Klein–Gordon levels of a spinless particle in the soft-core Coulomb potential, from both sides

In the continuum in three dimensions (ħ = c = 1, unit mass), (E − V)²ψ = (1 − ∇²)ψ with V = −0.8/√(r² + 0.25). Bound the lowest positive E for ℓ = 0, ℓ = 1 and ℓ = 2. Errors are relative to the binding energy 1 − E.

Bounds are rounded outwards (lower ones down, upper ones up). Errors come from the printed numbers.

In each sector, and for any φ(r), completing a square gives 1 − ∇² ≥ M = 1 + φ′ + (2ℓ + 2)φ/r − φ². A solution needs (E − V)² ≥ M somewhere, and V ≤ 0, so E ≥ inf L with L = V + √M. From above, a trial energy E < 1 is at or above the level once ⟨(E − V)²⟩ ≥ 1 + ⟨p²⟩ in some state, so any reduced radial function u gives E ≤ ⟨V⟩ + √(1 + ⟨p²⟩ − ⟨V²⟩ + ⟨V⟩²). From a simple start, and with coefficients from convex optimization, each step adds the term that does best and can be rounded and proved in interval arithmetic, with near ties going to the shorter formula. A few of the others, picked by rank, are compared with it, using unrounded and uncertified optima. The tables give L at a few radii, the lower bound's error, and the time to round and prove it. Errors are measured from the middle of a validated node count's interval.

Take ℓ = 0.
1. With φ = 0.74, M = 1.48/r + 0.4524 and L ≥ 0.669, tightest at r ≈ 0.80 and ∞.
2. Adding r e^(−5r) removes 66% of the error. That gain would be 81% as large with r/(4 + r²) and 13% with r/(1 + r). With φ = 0.716 − 3.7r e^(−5r), M = 1.432/r + 0.487344 − 11.1e^(−5r) + 23.7984r e^(−5r) − 13.69r²e^(−10r) and L ≥ 0.697, tightest at r ≈ 1.2 and ∞.
3. Adding r e^(−0.5r) removes 58% of the error. That gain would be 96% as large with r/(4 + r²) and 4.7% with r/√(0.0025 + r²). With φ = 0.62 − 2.5r e^(−5r) + 0.155r e^(−0.5r), M = 1.24/r + 0.6156 + 0.465e^(−0.5r) − 0.2697r e^(−0.5r) − 0.024025r²e^(−r) − 7.5e^(−5r) + 15.6r e^(−5r) + 0.775r²e^(−5.5r) − 6.25r²e^(−10r) and L ≥ 0.7055, tightest at r ≈ 0.47 and 1.4.
4. Adding r/√(0.25 + r²) removes 61% of the error. That gain would be 98% as large with r/(0.0025 + r²) and 30% with r/(2 + r). With φ = 0.3 − 1.47r e^(−5r) + 0.056r e^(−0.5r) + 0.4046r/√(0.25 + r²), φ′ + 2φ/r = 0.6/r + 1.47(5r − 3)e^(−5r) + 0.028(6 − r)e^(−0.5r) + 0.8092(3 + 8r²)/(1 + 4r²)^(3/2) and L ≥ 0.7092, tightest at r ≈ 0.42, 1.1 and 3.5.
A node count gives 0.7115326 < E < 0.7115327.
step | L(0.3) | L(0.8) | L(1.6) | L(3) | L(5) | error | time
1 | 0.949 | 0.669 | 0.696 | 0.709 | 0.706 | 15% | 30 ms
2 | 0.705 | 0.708 | 0.702 | 0.719 | 0.720 | 5.0% | 90 ms
3 | 0.7337 | 0.7082 | 0.7057 | 0.7072 | 0.7279 | 2.1% | 0.1 s
4 | 0.7169 | 0.7103 | 0.7104 | 0.7095 | 0.7112 | 0.81% | 0.2 s
u = r e^(−0.7r) has ⟨p²⟩ = 0.49, ⟨V⟩ ≈ −0.47729 and ⟨V²⟩ ≈ 0.30005, so the root is about 1.19070 and E ≤ 0.7135 (0.68%). u = r e^(−0.736√(r² + 0.16)) has ⟨p²⟩ ≈ 0.4957073, ⟨V⟩ ≈ −0.4826679 and ⟨V²⟩ ≈ 0.3023572, so the root is about 1.1942857 and E ≤ 0.711618 (0.030%). The Schrödinger level, near 0.7562 with its rest mass, is too high by about 15%.

Take ℓ = 1. As V ≥ −0.8/r, N = ½ + √(2.25 − 0.64) ≈ 1.76886 gives E ≥ N/√(N² + 0.64) ≥ 0.9111 (4.5%).
1. With φ = 0.45, M = 1.8/r + 0.7975 and L ≥ 0.893, tightest at r = ∞.
2. Adding r/(2 + r) removes 99% of the error. That gain would be 98% as large with 1/(5 + r). With φ = 0.533 − 0.1354r/(2 + r), M = 2.132/r + 0.715911 − 0.677/(2 + r) + 0.1443364r/(2 + r) + 0.1354r/(2 + r)² − 0.01833316r²/(2 + r)² and L ≥ 0.91462, tightest at r ≈ 1.8 and 5.8.
A node count gives 0.9149265 < E < 0.9149266.
step | L(1) | L(3) | L(5.2) | L(8.3) | L(10) | error | time
1 | 0.8961 | 0.9191 | 0.9163 | 0.9109 | 0.9088 | 26% | 30 ms
2 | 0.92256 | 0.91485 | 0.91464 | 0.91475 | 0.91491 | 0.36% | 80 ms
u = r² e^(−0.43r) has ⟨p²⟩ = 0.1849, ⟨V⟩ ≈ −0.16965576 and ⟨V²⟩ ≈ 0.03722654, so the root is about 1.08464581 and E ≤ 0.914991 (0.076%). u = r^1.93 e^(−0.419r) has ⟨p²⟩ ≈ 0.1886077, ⟨V⟩ ≈ −0.1711852 and ⟨V²⟩ ≈ 0.0382334, so the root is about 1.0861301 and E ≤ 0.914945 (0.022%).

Take ℓ = 2. As V ≥ −0.8/r, N = ½ + √(6.25 − 0.64) ≈ 2.86854 gives E ≥ N/√(N² + 0.64) ≥ 0.96324 (0.44%).
1. With φ = 0.312, M = 1.872/r + 0.902656 and L ≥ 0.9498, tightest at r ≈ 0.94 and ∞.
2. Adding r/(0.5 + r) removes 99.9% of the error. That gain would be 99.8% as large with r/(0.25 + r²). With φ = 0.5186 − 0.25052r/(0.5 + r), M = 3.1116/r + 0.73105404 − 1.75364/(0.5 + r) + 0.259839344r/(0.5 + r) + 0.25052r/(0.5 + r)² − 0.0627602704r²/(0.5 + r)² and L ≥ 0.9633943, tightest at r ≈ 8.4.
3. Adding r/(4 + r²) removes 76% of the error. That gain would be 89% as large with r/√(0.25 + r²). With φ = 0.462 − 0.193933r/(0.5 + r) + 0.02723r/(4 + r²), φ′ + 6φ/r = 2.772/r − 0.387866(7 + 12r)/(1 + 2r)² + 0.02723(28 + 5r²)/(4 + r²)² and L ≥ 0.9634001, tightest at r ≈ 9.3 and ∞.
A node count gives 0.963401942 < E < 0.963401943.
step | L(4) | L(7.6) | L(12) | L(17) | L(30) | error | time
1 | 0.9723 | 0.9669 | 0.9623 | 0.9593 | 0.9557 | 37% | 30 ms
2 | 0.9634918 | 0.9633946 | 0.9633953 | 0.9633960 | 0.9633961 | 0.021% | 0.1 s
3 | 0.9634073 | 0.9634007 | 0.9634006 | 0.9634019 | 0.9634029 | 0.0050% | 0.3 s
u = r³ e^(−0.28r) has ⟨p²⟩ = 49/625 = 0.0784, ⟨V⟩ ≈ −0.07452165 and ⟨V²⟩ ≈ 0.00664764, so the root is about 1.03793345 and E ≤ 0.9634118 (0.027%). u = r^2.9 e^(−0.27r) has ⟨p²⟩ ≈ 0.078032328, ⟨V⟩ ≈ −0.074335387 and ⟨V²⟩ ≈ 0.006658980, so the root is about 1.037737490 and E ≤ 0.96340211 (0.00046%).

Without the node counts, the best bounds above put the steps from one of these levels to the next between 0.2030 and 0.2058, and between 0.04845 and 0.04879.